Hydrogen in a hard sphere with a magnetic field

In atomic units and without spin, H = ½(p + A)² − 1/r, with A = 0.45(−y, x, 0), in the continuum ball r < 4, with ψ = 0 at its wall. Enclose E, the lowest level with L_z = −1 and odd parity in z. Levels are counted within that sector.

Bounds are rounded outwards (lower ones and floors down, upper ones up). Gaps come from the printed numbers.

Split off U = 0.10125(x² + y²), which is at least 0 in the ball. The rest, including 0.45L_z, separates, and local energies bound its first levels:
level | orbital | at least
1 | 3d | 0.1713
2 | 5g | 1.2799
3 | 4d | 1.6184

Try f = r²(4 − r)Y(2, −1), where Y(ℓ, m) are normalized spherical harmonics with Condon–Shortley signs.
  (x² + y²)Y(2, −1) = r²[(4/7)Y(2, −1) − (2√6/21)Y(4, −1)], and ⟨r²⟩ = 448/55.
With ⟨½p²⟩ = 9/8 and ⟨1/r⟩ = 3/8, ⟨H⟩ ≈ 1.125 − 0.375 − 0.45 + 0.47127, so E ≤ 0.7713, and the variance is 0.8275. Temple's bound E ≥ ⟨H⟩ − variance/(ρ − ⟨H⟩) needs a floor ρ under level 2 but above ⟨H⟩, and 1.2799 is one.

To raise it, replace U by sU, so that every level rises with s. A floor ρ for one level then stays valid at larger s. There, each negative root of (H − ρ)v = μ(H − ρ)²v in a basis gives a floor ρ + 1/μ for one of the levels below (Lehmann). With 56 polynomials, and each s chosen beforehand from their Ritz values:
s | floor used | new floors, from level 1 | seconds, given the matrices
0.8 | 1.6184 for level 3 | 0.4519, 1.5889 | 0.003
With ρ = 1.5889 as the floor for level 2, the single function f gives E ≥ 0.77127 − 0.8275/0.8176 ≥ −0.3. Four orthogonal functions, each normalized, do better:
function | row of H | row of H² | coefficient
r²(4 − r)Y(2, −1) | 0.7713, 0.6681, −0.2048, 0 | 1.4224, 3.7970, −0.7088, −0.4373 | 50
r²(4 − r)(r − 14/5)Y(2, −1) | 0.6681, 2.5213, −0.1271, −0.1570 | 3.7970, 14.1265, −1.0159, −1.7063 | −12
r⁴(4 − r)Y(4, −1) | −0.2048, −0.1271, 2.1915, 1.2799 | −0.7088, −1.0159, 8.7395, 18.0418 | 8
r⁴(4 − r)(r − 22/7)Y(4, −1) | 0, −0.1570, 1.2799, 5.2277 | −0.4373, −1.7063, 18.0418, 62.2471 | −2
That mixture has ⟨H⟩ ≈ 1462.8344/2712 ≈ 0.53939, ⟨H²⟩ ≈ 898.3652/2712 ≈ 0.33126 and variance 0.04032, so 0.500 ≤ E ≤ 0.540.

Lehmann's lower bound is Temple's for the best mixture. Here it and Ritz's upper bound use polynomials in r, x, y and z that vanish at the wall, and Δ ≈ 1.14 is the distance to level 2.
degree | functions | Lehmann from 1.2799 | Lehmann from 1.5889 | Ritz | gap/Δ | seconds, given the matrices
3 | 1 | −0.9 | −0.3 | 0.8 | 0.96 | 0.003
4 | 2 | 0.463 | 0.492 | 0.546 | 0.047 | 0.004
5 | 4 | 0.501 | 0.511 | 0.524 | 0.011 | 0.004
6 | 6 | 0.5116 | 0.5134 | 0.5158 | 0.0021 | 0.005
7 | 9 | 0.51459 | 0.51490 | 0.51523 | 2.9e-4 | 0.004
9 | 16 | 0.5151119 | 0.5151139 | 0.5151183 | 3.9e-6 | 0.005
11 | 25 | 0.515117651 | 0.515117660 | 0.515117681 | 1.8e-8 | 0.005

The best function has ⟨x² + y²⟩ ≈ 3.06 (f has 4.65), and its largest weights are 0.9823 on Y(2, −1), 0.0175 on Y(4, −1), 1.1e-4 on Y(6, −1) and 3.4e-7 on Y(8, −1) (uncertified).

Scaling the applied field:
factor | steps in s | level 2's floor before | after | lower | upper
0.1 | 0 | 1.6849 | 1.6849 | 0.580178 | 0.580180
0.3 | 0 | 1.5949 | 1.5949 | 0.520452 | 0.520453
0.7 | 1 | 1.4149 | 1.6137 | 0.483937 | 0.483938
1 | 1 | 1.2799 | 1.5889 | 0.515117 | 0.515118
1.3 | 1 | 1.1449 | 1.7127 | 0.580819 | 0.580820